A particle in a polyomino of 21 squares

· · A B · ·
C D E F · ·
G H I J K L
M N O P Q R
· · S T U ·

A to U are unit squares. Bound the lowest eigenvalue λ of the continuum −∇² in the lettered region, with ψ = 0 on its walls. Is the five-point finite-difference eigenvalue a bound here?

Bounds are rounded outwards (lower ones down, upper ones up). Gaps and percentages come from the printed bounds.

Enlarging the region lowers λ, so the enclosing 6×5 box gives λ ≥ π²(1/36 + 1/25) ≥ 0.6689. Rounding it into a disc of the same area 21 also lowers it (Faber–Krahn), so λ ≥ 2.4048²π/21 ≥ 0.8651. Along a wall-to-wall chord of length ℓ, the kinetic energy is at least π²/ℓ² per unit probability. Summed over the axis-parallel chords through a point, 1/ℓ² is 1/36 + 1/25 = 61/900 in I, J, O and P; 1/25 + 1/16 = 41/400 in E and F; 1/36 + 1/9 = 5/36 in G, H, K, M, N and Q; 1/25 + 1/9 = 34/225 in S and T; 1/16 + 1/9 = 25/144 in C and D; 1/9 + 1/9 = 2/9 in U; and no less in A, B, L and R. So λ ≥ 61π²/900 ≥ 0.6689.

The inscribed 4×3 rectangle CDEFGHIJMNOP gives λ ≤ 25π²/144 ≤ 1.714. A better trial state mixes the normalized ground states of four rectangles, each extended by zero: u₁ on CDEFGHIJMNOP (4×3, level 1.714), u₂ on IJKOPQSTU (3×3, level 2.194), u₃ on GHIJKLMNOPQR (6×2, level 2.742) and u₄ on ABEFIJOPST (2×5, level 2.863). Where they overlap, (∫uᵢuⱼ, ∫∇uᵢ·∇uⱼ) is (0.268, −0.0453) for u₁u₂; (0.656, 0.900) for u₁u₃; (0.543, 0.550) for u₁u₄; (0.664, 0.911) for u₂u₃; (0.593, 0.886) for u₂u₄; (0.528, 0.354) for u₃u₄. These are rounded to the safe side, and ψ = 10u₁ + 6u₂ + u₃ + 2u₄ has ∫ψ² ≥ 232.312 and ∫|∇ψ|² ≤ 332.754, so λ ≤ 1.433.

Hersch's method gives each shared edge its own number p, and adds p∫ψ² over that edge to the energy on one side and −p∫ψ² on the other, which changes nothing in total. Each square then separates into intervals with these Robin coefficients at their ends (∞ at walls), and λ is at least the lowest square's level. The table gives each interval's two coefficients and its ground state, with rounded constants and coordinates measured within the square, and adds up the exact levels, each rounded down.

square | x ends: ground state | y ends: ground state | level ≥
A | (∞, 0.57): sin(1.87x) | (−1.68, ∞): sinh(1.53(1−y)) | 3.486 − 2.339 = 1.147
B | (−0.57, ∞): sin(1.09(1−x)) | (−1.01, ∞): sinh(0.173(1−y)) | 1.184 − 0.031 = 1.153
C | (∞, −0.95): sin(0.385x) | (−0.65, ∞): sin(0.990(1−y)) | 0.148 + 0.979 = 1.127
D | (0.95, −0.59): sinh(0.423x + 0.48) | (−0.52, ∞): sin(1.14(1−y)) | −0.180 + 1.309 = 1.129
E | (0.59, 0.31): cos(0.906x − 0.58) | (−0.46, 1.68): sin(0.562(1−y) + 0.32) | 0.821 + 0.315 = 1.136
F | (−0.31, ∞): sin(1.34(1−x)) | (−0.85, 1.01): sinh(0.815(1−y) + 1.1) | 1.806 − 0.665 = 1.141
G | (∞, −1): x | (0.63, 0.65): cos(1.07y − 0.53) | 1.154
H | (1, −0.34): sin(0.511x + 0.47) | (0.42, 0.52): cos(0.932y − 0.42) | 0.261 + 0.868 = 1.129
I | (0.34, 0.18): cos(0.702x − 0.45) | (0.23, 0.46): cos(0.801y − 0.28) | 0.492 + 0.641 = 1.133
J | (−0.18, 1.01): cos(0.710x + 0.25) | (−0.02, 0.85): cos(0.794y + 0.025) | 0.503 + 0.630 = 1.133
K | (−1.01, 1.09): sinh(0.998(1−x) + 1.6) | (−0.16, ∞): sin(1.46(1−y)) | −0.996 + 2.136 = 1.140
L | (−1.09, ∞): sinh(0.524(1−x)) | (−0.48, ∞): sin(1.19(1−y)) | −0.275 + 1.407 = 1.132
M | (∞, −0.96): sin(0.345x) | (∞, −0.63): sin(1.02y) | 0.119 + 1.031 = 1.150
N | (0.96, −0.72): sinh(0.647x + 0.82) | (∞, −0.42): sin(1.25y) | −0.419 + 1.551 = 1.132
O | (0.72, −0.02): cos(0.743x − 0.77) | (1.34, −0.23): sin(0.761y + 0.52) | 0.551 + 0.578 = 1.129
P | (0.02, 0.54): cos(0.692x − 0.029) | (0.8, 0.02): cos(0.806y − 0.78) | 0.478 + 0.650 = 1.128
Q | (−0.54, 1.64): sin(0.396(1−x) + 0.24) | (1.07, 0.16): cos(0.987y − 0.83) | 0.156 + 0.973 = 1.129
R | (−1.64, ∞): sinh(1.48(1−x)) | (∞, 0.48): sin(1.83y) | −2.184 + 3.340 = 1.156
S | (∞, −0.12): sin(1.49x) | (∞, −1.34): sinh(1.05y) | 2.221 − 1.093 = 1.128
T | (0.12, 0.5): cos(0.748x − 0.16) | (∞, −0.8): sin(0.759y) | 0.559 + 0.576 = 1.135
U | (−0.5, ∞): sin(1.17(1−x)) | (∞, −1.07): sinh(0.461y) | 1.358 − 0.213 = 1.145

Hence λ ≥ 1.127, set by C. Subdividing tightens this. Each row below uses the optimal p on its grid for the lower bound, and Rayleigh–Ritz with piecewise biquadratic functions for the upper one. Graded parts grow as 1:3:5:… from both ends.

parts per side | numbers p | functions | lower | upper | gap/upper | time
1 | 31 | 63 | 1.133 | 1.231 | 8.0% | 10 ms
2 equal | 146 | 293 | 1.172 | 1.221 | 4.0% | 20 ms
4 equal | 628 | 1257 | 1.195 | 1.218 | 1.9% | 70 ms
8 equal | 2600 | 5201 | 1.2062 | 1.2158 | 0.79% | 0.3 s
8 graded | 2600 | 5201 | 1.2096 | 1.2151 | 0.45% | 0.3 s
16 graded | 10576 | 21153 | 1.2133 | 1.2149 | 0.13% | 1.6 s

The certificate's 1.127 closes 75% of the gap between Faber–Krahn's 0.8651 and the upper bound 1.2149.

On a box, the five-point Laplacian always underestimates λ. On this region it gives, in floating point:

spacing | inner points | eigenvalue | verdict
1/2 | 63 | 1.2615 | too high
1/3 | 157 | 1.2448 | too high
1/4 | 293 | 1.2363 | too high
1/6 | 691 | 1.2279 | too high
1/8 | 1257 | 1.2240 | too high
1/12 | 2893 | 1.2203 | too high
1/16 | 5201 | 1.2186 | too high
1/24 | 11833 | 1.2171 | too high

So it is not a lower bound here.